Effective mass along ∇x from the ground state's density, in an orthorhombic lattice with space group Pcca

In the infinite continuum, H = −∇² + (∇²√ρ)/√ρ has ground state √ρ, where

ρ = 1 − 0.2 C₁ − 0.25 C₂ − 0.5 C₃
C₁ = cos y
C₂ = cos x sin y sin z
C₃ = sin 2x sin y cos z

The coordinates are the phases of the reciprocal basis vectors, in which ∇² = ∂x² + 1.5∂y² + 2∂z². For small k along ∇x the lowest band is φ|k|². Bound φ = m/m*, which is also a mean-field condensate's superfluid fraction at this density.

Bounds are rounded outwards (lower ones down, upper ones up). Percentages come from the printed numbers.

For periodic u, the state √ρ exp(iκ(x + u)) has energy κ²J, where J = ⟨ρ|∇(x + u)|²⟩ is a mean over the cell. The best u is exact to order κ², so φ = min J. Subdividing the cell proves 0.43 ≤ ρ ≤ 1.57, so φ ≥ 0.43. By Cauchy–Schwarz, any conserved current also gives a lower bound. A uniform one gives φ ≥ 1/⟨1/ρ⟩ ≥ 0.93, and straight streamlines (Leggett) the mean of each line's harmonic mean, φ ≥ 0.95. At fixed x, ρ averages to 1, so no u(x) improves on φ ≤ 1.

Any u has a residual r = ∇·ρ∇(x + u), and correcting it would lower J by exactly ⟨r (−∇·ρ∇)⁻¹ r⟩. Replacing ρ there by its extremes puts the minimum between J − R/0.43 and J − R/1.57, where R = ⟨r (−∇²)⁻¹ r⟩. These 16 waves are needed, with −∇²f = tf:

wave | t | mean square
f₁ = sin x sin y sin z | 4.5 | 1/8
f₂ = cos 2x sin y cos z | 7.5 | 1/8
f₃ = sin 2x | 4 | 1/2
f₄ = sin x sin 2y sin z | 9 | 1/8
f₅ = cos x sin 2z | 9 | 1/4
f₆ = sin 2x cos 2y | 10 | 1/4
f₇ = cos 2x sin 2y cos z | 12 | 1/8
f₈ = sin 2x cos 2z | 12 | 1/4
f₉ = cos x cos 2y sin 2z | 15 | 1/8
f₁₀ = sin 4x | 16 | 1/2
f₁₁ = cos 3x sin 2z | 17 | 1/4
f₁₂ = sin 2x cos 2y cos 2z | 18 | 1/8
f₁₃ = sin 4x cos 2y | 22 | 1/4
f₁₄ = cos 3x cos 2y sin 2z | 23 | 1/8
f₁₅ = sin 4x cos 2z | 24 | 1/4
f₁₆ = sin 4x cos 2y cos 2z | 30 | 1/8

∇x·∇C₁ = 0, ∇x·∇C₂ = −f₁ and ∇x·∇C₃ = 2 f₂. So u = 0 has r = 0.25 f₁ − f₂ and R = 0.25²×(1/8)/4.5 + 1²×(1/8)/7.5 ≈ 0.01840, giving 0.957 ≤ φ ≤ 0.989. Next vary u in f₁ and f₂.

−∇·(C₁∇f₁) = 3 f₄
−∇·(C₂∇f₁) = (1/4) f₃ − (5/8) f₆ − (3/4) f₈ + (9/8) f₁₂
−∇·(C₃∇f₁) = (3/8) f₅ − (3/4) f₉ − (7/8) f₁₁ + (5/4) f₁₄
−∇·(C₁∇f₂) = (9/2) f₇
−∇·(C₂∇f₂) = (3/4) f₅ − (9/8) f₉ + (5/4) f₁₁ − (13/8) f₁₄
−∇·(C₃∇f₂) = f₁₀ − (11/8) f₁₃ + (3/2) f₁₅ − (15/8) f₁₆

With coefficients c₁ and c₂, J = 1 − 0.0625 c₁ + 0.25 c₂ + 0.5625 c₁² + 0.9375 c₂². Near its minimum, u = 0.06 f₁ − 0.13 f₂ has J ≈ 0.98162 and
r = −0.02 f₁ − 0.025 f₂ + 0.00375 f₃ + 0.036 f₄ − 0.013125 f₅ − 0.009375 f₆ − 0.117 f₇ − 0.01125 f₈ + 0.0140625 f₉ − 0.065 f₁₀ − 0.066875 f₁₁ + 0.016875 f₁₂ + 0.089375 f₁₃ + 0.0903125 f₁₄ − 0.0975 f₁₅ + 0.121875 f₁₆.
Then R ≈ 0.000691 (its largest parts being 21% from f₇, 19% from f₁₀ and 14% from f₁₅), so 0.9800 ≤ φ ≤ 0.9812. The best u has the symmetry of ∇x·∇ρ, and all such waves up to a cutoff give:

symmetrized waves in u | J ≤ | φ ≥ | φ ≤ | width/(1 − φ) | time
5 with t ≤ 7.5 | 0.9816 | 0.9799 | 0.9812 | 6.8% | 13 ms
12 with t ≤ 12 | 0.98142 | 0.98018 | 0.98109 | 4.7% | 1 ms
27 with t ≤ 19.5 | 0.98120 | 0.98045 | 0.98100 | 2.9% | 8 ms
60 with t ≤ 35 | 0.980862 | 0.980801 | 0.980846 | 0.23% | 21 ms
132 with t ≤ 57.5 | 0.9808340 | 0.9808293 | 0.9808327 | 0.018% | 23 ms
292 with t ≤ 99 | 0.98083177 | 0.98083149 | 0.98083170 | 0.0011% | 0.1 s

So 1.01954290 ≤ m*/m ≤ 1.01954313. Second order in ρ − 1 gives 1 − 0.01840, which is provably too high, by about 4.0% of 1 − φ. Along ∇y, φ lies in [0.9702, 0.9703], so that direction is heavier. Along ∇z, φ lies in [0.9877, 0.9878], so that direction is lighter.

Changing the modulation gives:

ρ | second order | certified φ
1 − 0.1 C₁ − 0.125 C₂ − 0.25 C₃ | 0.9954 | [0.9953, 0.9954]
1 − 0.25 C₂ − 0.5 C₃ | 0.9816 | [0.9810, 0.9811]
1 − 0.2 C₁ − 0.5 C₃ | 0.9833 | [0.9827, 0.9828]
1 − 0.2 C₁ − 0.25 C₂ | 0.9983 | [0.9982, 0.9983]